Positive kernels for the spin-1 chain with Ising couplings 1/r⁴ and short-range XX bonds

Each site n ∈ ℤ has a spin Sₙ of length 1 (ħ = 1), and

H = Σₙ Σᵣ J(r) SᶻₙSᶻₙ₊ᵣ + Σₙ [SˣₙSˣₙ₊₁ + SʸₙSʸₙ₊₁],

with J(r) = 1/r⁴ for every r ≥ 1. Bound the ground-state energy per site, e, with no cut-off on the range.

Bounds are rounded outwards (lower ones down, upper ones up), and each term of a lower bound is rounded down. Gaps and percentages come from the printed numbers.

For a block of ℓ adjacent spins with total spin T, let Q(ℓ) = (Tᶻ)² ≥ 0. Summed over positions, it holds each pair at distance r < ℓ with weight 2(ℓ − r), and each (Sᶻₙ)² with weight ℓ. Since J = 1, 1/16, 1/81, 1/256, 1/625, 1/1296, … is convex, the numbers a(ℓ) = [J(ℓ − 1) − 2J(ℓ) + J(ℓ + 1)]/2 are positive: a(4) ≈ 0.00307, a(5) ≈ 0.000739, a(6) ≈ 0.000237, a(7) ≈ 0.0000914, …. Per site, the sum of a(ℓ)Q(ℓ) over ℓ ≥ 4 is ½G(0) (Sᶻₙ)² + Σᵣ G(r) SᶻₙSᶻₙ₊ᵣ, where G equals J for r ≥ 3 and continues inwards along a straight line, G(2) = 431/20736, G(1) = 101/3456 and G(0) = 781/20736. G is called a positive kernel because this operator is nonnegative.

Taking that operator out of H leaves J − G = 3355/3456 at r = 1 and 865/20736 at r = 2, the short-range terms, and the self-energy −(781/41472) (Sᶻₙ)². This is the sum of the translates of

K = (3355/6912) (Sᶻ₁Sᶻ₂ + Sᶻ₂Sᶻ₃) + (865/20736) Sᶻ₁Sᶻ₃ + (1/2) (Sˣ₁Sˣ₂ + Sʸ₁Sʸ₂ + Sˣ₂Sˣ₃ + Sʸ₂Sʸ₃) − (781/124416) [(Sᶻ₁)² + (Sᶻ₂)² + (Sᶻ₃)²],

and so at least K's lowest level per site. The sectors of K begin at −1.50622 for total Sᶻ = 0 (7 states), −1.474 for ±1 (6), −0.490 for ±2 (3) and 41209/41472 ≈ 0.994 for ±3 (1). So e ≥ −1.5063.

A matrix-product state of bond dimension 24, with blocks of over 49 spins bounded piecewise by Cauchy–Schwarz, gives e ≤ −1.389. It has ⟨Q(4)⟩ = 0.51, ⟨Q(5)⟩ = 0.60, ⟨Q(6)⟩ = 0.54, ⟨Q(7)⟩ = 0.59 and ⟨Q(12)⟩ = 0.57. Its Σ a(ℓ)⟨Q(ℓ)⟩ over 4 ≤ ℓ ≤ 49 is 0.0022, which is 2% of the gap from −1.389 down to −1.5063.

Using only blocks with ℓ ≥ 6 gives G(0), …, G(4) ≈ 0.00574, 0.00491, 0.00409, 0.00326, 0.00243, so J − G ≈ 0.9951, 0.0584, 0.0091, 0.0015. Sharing each remaining term unevenly among its copies on five spins gives

K = 0.16 Sᶻ₁Sᶻ₂ + 0.34 Sᶻ₂Sᶻ₃ + 0.3351 Sᶻ₃Sᶻ₄ + 0.16 Sᶻ₄Sᶻ₅ + 0.0584 Sᶻ₂Sᶻ₄ + 0.00455 Sᶻ₁Sᶻ₄ + 0.00455 Sᶻ₂Sᶻ₅ + 0.0015 Sᶻ₁Sᶻ₅ + 0.16 (Sˣ₁Sˣ₂ + Sʸ₁Sʸ₂) + 0.34 (Sˣ₂Sˣ₃ + Sʸ₂Sʸ₃) + 0.34 (Sˣ₃Sˣ₄ + Sʸ₃Sʸ₄) + 0.16 (Sˣ₄Sˣ₅ + Sʸ₄Sʸ₅) − 0.02 (Sᶻ₁)² + 0.02 (Sᶻ₂)² − 0.0029 (Sᶻ₃)² + 0.02 (Sᶻ₄)² − 0.02 (Sᶻ₅)².

The lowest sectors of K begin at −1.4235 for total Sᶻ = 0, −1.4238 for ±1, −1.201 for ±2 and −0.820 for ±3. So e ≥ −1.4238 − 0.0001 (rounding of the couplings) = −1.4239.

Below, couplings that fit in a cluster are bounded by minimizing over density matrices with equal left and right marginals. The longer ones are each set to their least value, −J(r), or absorbed in a kernel that equals J at those distances. It is the straight line, or an optimized one that may hold any squares of weighted sums of 25 adjacent spins. A gap is the distance to −1.389 as a fraction of |e| ≈ 1.389.

spins | ΣJ beyond the cluster | bond by bond | gap | straight line | gap | optimized | gap | its time
3 | 0.020 | −1.505 | 8.4% | −1.488 | 7.1% | −1.487 | 7.1% | 0.08 s
4 | 0.0075 | −1.495 | 7.6% | −1.486 | 7.0% | −1.485 | 6.9% | 0.1 s
5 | 0.0036 | −1.427 | 2.7% | −1.423 | 2.4% | −1.423 | 2.4% | 0.4 s

Altogether −1.423 ≤ e ≤ −1.389. The lower bound comes from the table's optimized entry for five spins, by a separate certificate that is not printed. On five spins the optimized kernel leaves a gap of 0.034, 1.1 times smaller than the 0.038 from bounding far bonds one by one. The kernels there, and the uncertified means of SᶻₙSᶻₙ₊ᵣ, are:

r | J | straight-line G | optimized G | mean with the optimized G | in the trial state
0 | – | 0.0057 | 0.0067 | – | –
1 | 1.0 | 0.0049 | 0.0062 | −0.427 | −0.431
2 | 0.063 | 0.0041 | 0.0052 | 0.211 | 0.201
3 | 0.012 | 0.0033 | 0.0040 | −0.198 | −0.144
4 | 0.0039 | 0.0024 | 0.0027 | 0.158 | 0.094